Seven neutrons in the 1g9/2 shell with a Gaussian force: bounds on the lowest I = 9/2 level

Seven neutrons occupy one j = 9/2 orbit, a finite basis of 10 states, as in the simplest model of ²¹⁵Pb on a ²⁰⁸Pb core. In MeV,
H = −2 n₀ − 1.57 n₂ − 1.14 n₄ − 0.94 n₆ − n₈,
where n_J counts the pairs of angular momentum J = 0, 2, …, 8. The pair energies come, scaled and rounded, from an attraction ∝ exp(−r²/μ²) that is the same in all partial waves, with μ = 1.5 in units of the oscillator length. Bound E, the lowest of the two levels with total spin I = 9/2.

Bounds are rounded outwards (lower ones down, upper ones up), and the certificate's collected terms down. Gaps and percentages come from the printed numbers.

⟨H⟩ depends only on the mean n_J ≥ 0, so minimizing it under any conditions that every state obeys bounds E from below. There are 7·6/2 = 21 pairs, so E ≥ 21·(−2) = −42. Written as a sum over pairs, I² fixes X = 6 n₂ + 20 n₄ + 42 n₆ + 72 n₈ at I(I + 1) + 7·5·j(j + 1) = 99/4 + 3465/4 = 891. These sum rules give −29.625, at n₀ = 69/8 and n₈ = 99/8.

The square of the rank-k multipole operator (k = 2, …, 9) can't be negative. Recoupled into pairs, it is G_k = 7 + 2 Σ R_k(J) n_J ≥ 0, with R_k(J) = −10{9/2 9/2 J; 9/2 9/2 k} (a 6j symbol). The three holes form pairs too. In a channel of w = 2J + 1 states, reordering the operators counts h_J = n_J + w(1 − 2·7/10) ≥ 0 of them, so n₀ ≥ 2/5, n₂ ≥ 2, n₄ ≥ 18/5, n₆ ≥ 26/5 and n₈ ≥ 34/5. With v particles unpaired (the seniority), the quasi-spin Casimir gives n₀ = (7 − v)(5 − v)/20. The levels divide into 1 with v = 1 and 1 with v = 3, so n₀ ≤ 6/5.

Of these 14 inequalities the minimum violates eight. Each step imposes the violated one that raises the bound most. Only the closest runners-up are named, and bounds come from the unrounded minima.
1. G₃ = 7 − (858 n₀ + 299 n₂ − 347 n₄ − 160 n₆ + 420 n₈)/429 is −22.4 there. Imposing G₃ ≥ 0 gives E ≥ −24.469, at n₀ ≈ 2.23, n₄ ≈ 8.86 and n₈ ≈ 9.91. In its place, G₉ (which was −10) would give −24.701, n₀ ≤ 6/5 would give −26.817 and n₆ ≥ 26/5 would give −27.147.
2. Imposing n₆ ≥ 26/5 gives E ≥ −24.121, at n₀ ≈ 2.71, n₄ ≈ 5.20, n₆ = 26/5 and n₈ ≈ 7.90. In its place, G₄ (which was −4.4) would give −24.312, n₂ ≥ 2 would give −24.337 and n₀ ≤ 6/5 would give −24.350.
3. Imposing n₀ ≤ 6/5 gives E ≥ −23.947, at n₀ = 6/5, n₂ ≈ 2.65, n₄ = 243/62, n₆ = 26/5 and n₈ = 249/31. In its place, n₂ ≥ 2 would give −23.989.
Now all 14 hold. For a certificate, subtract the conditions with rounded multipliers, collect terms, and give all 21 pairs the lowest coefficient:
H ≥ H − 0.1974 G₃ − 0.07749 h₆ − 0.1159 (6/5 − n₀) − 0.00948 (X − 891)
≥ 7.32874 − 1.48930 n₀ − 1.48930 n₂ − 1.48927 n₄ − 1.48928 n₆ − 1.48931 n₈
≥ 7.32874 − 21·1.48931 ≥ −23.947.
Leaving out one group at a time, the linear program falls to −24.094 without the hole pairs, to −24.045 without the odd-rank G_k and to −23.989 without seniority, and can spare the even-rank G_k.

Trial states in this sector bound E from above. The one of seniority 1, with n_J ≈ 1.20, 2.25, 4.05, 5.85, 7.65, gives E ≤ −23.698. One of greatest G₂, with n_J ≈ 1.15, 2.17, 4.46, 5.43, 7.78, gives E ≤ −23.684. The best I = 9/2 vector in 7 determinants (8 ms), with n_J ≈ 1.19, 2.22, 4.19, 5.68, 7.71, gives E ≤ −23.705. The best vector's excess of 0.242 MeV over −23.947 comes from the certificate's terms (multiplier times value in the unrounded state), led by 0.1974·1.03 for G₃ (84%) and 0.07749·0.480 for h₆ (15%). The other 1% is rounding and smaller terms.

For O of the form a†a†a† (T1) or a†a†a (T2), the three-body terms of O†O + OO† ≥ 0 cancel, which leaves 22 matrix conditions on the n_J, of size ≤ 5. Step 3 violates four, above all T2 at rank 3/2. That one implies −161 n₀ − 54 n₂ + 152 n₄ + 125 n₆ − 120 n₈ ≥ 0, where step 3 has −54, and this cut alone gives −23.870. With all 22, a minimum (uncertified) has n_J ≈ 1.20, 2.46, 4.07, 5.35, 7.92.
conditions | E ≥ | gap | time
sum rules | −29.625 | 865% | <1 ms
linear program | −23.947 | 35% | 1 ms
+ T1 | −23.947 | 35% | 20 ms
+ T2 | −23.853 | 22% | 40 ms
Gaps to the upper bound are shares of the 0.684 MeV of binding below −23.021, the mean energy of all states. So −23.853 ≤ E ≤ −23.705 MeV, with the lower bound from the T2 row, whose own certificate isn't printed.

Nearby spins have these numbers of levels, two lower bounds and upper bound.
I | levels | linear program | + T1, T2 | E ≤
3/2 | 1 | −23.93 | −23.76 | −22.98
5/2 | 1 | −23.89 | −23.78 | −23.19
7/2 | 1 | −23.83 | −23.74 | −23.68
9/2 | 2 | −23.95 | −23.86 | −23.70
11/2 | 1 | −23.65 | −23.57 | −23.17
13/2 | 1 | −23.54 | −23.44 | −23.23
15/2 | 1 | −23.41 | −23.29 | −22.67
17/2 | 1 | −23.26 | −23.12 | −22.82
The ground state lies at or below −23.70. Run on all 9 possible spins, listed or not, the linear program leaves I ≤ 9/2 for it, the least bound among the rest being −23.65 at I = 11/2. Adding T1 and T2 excludes no more.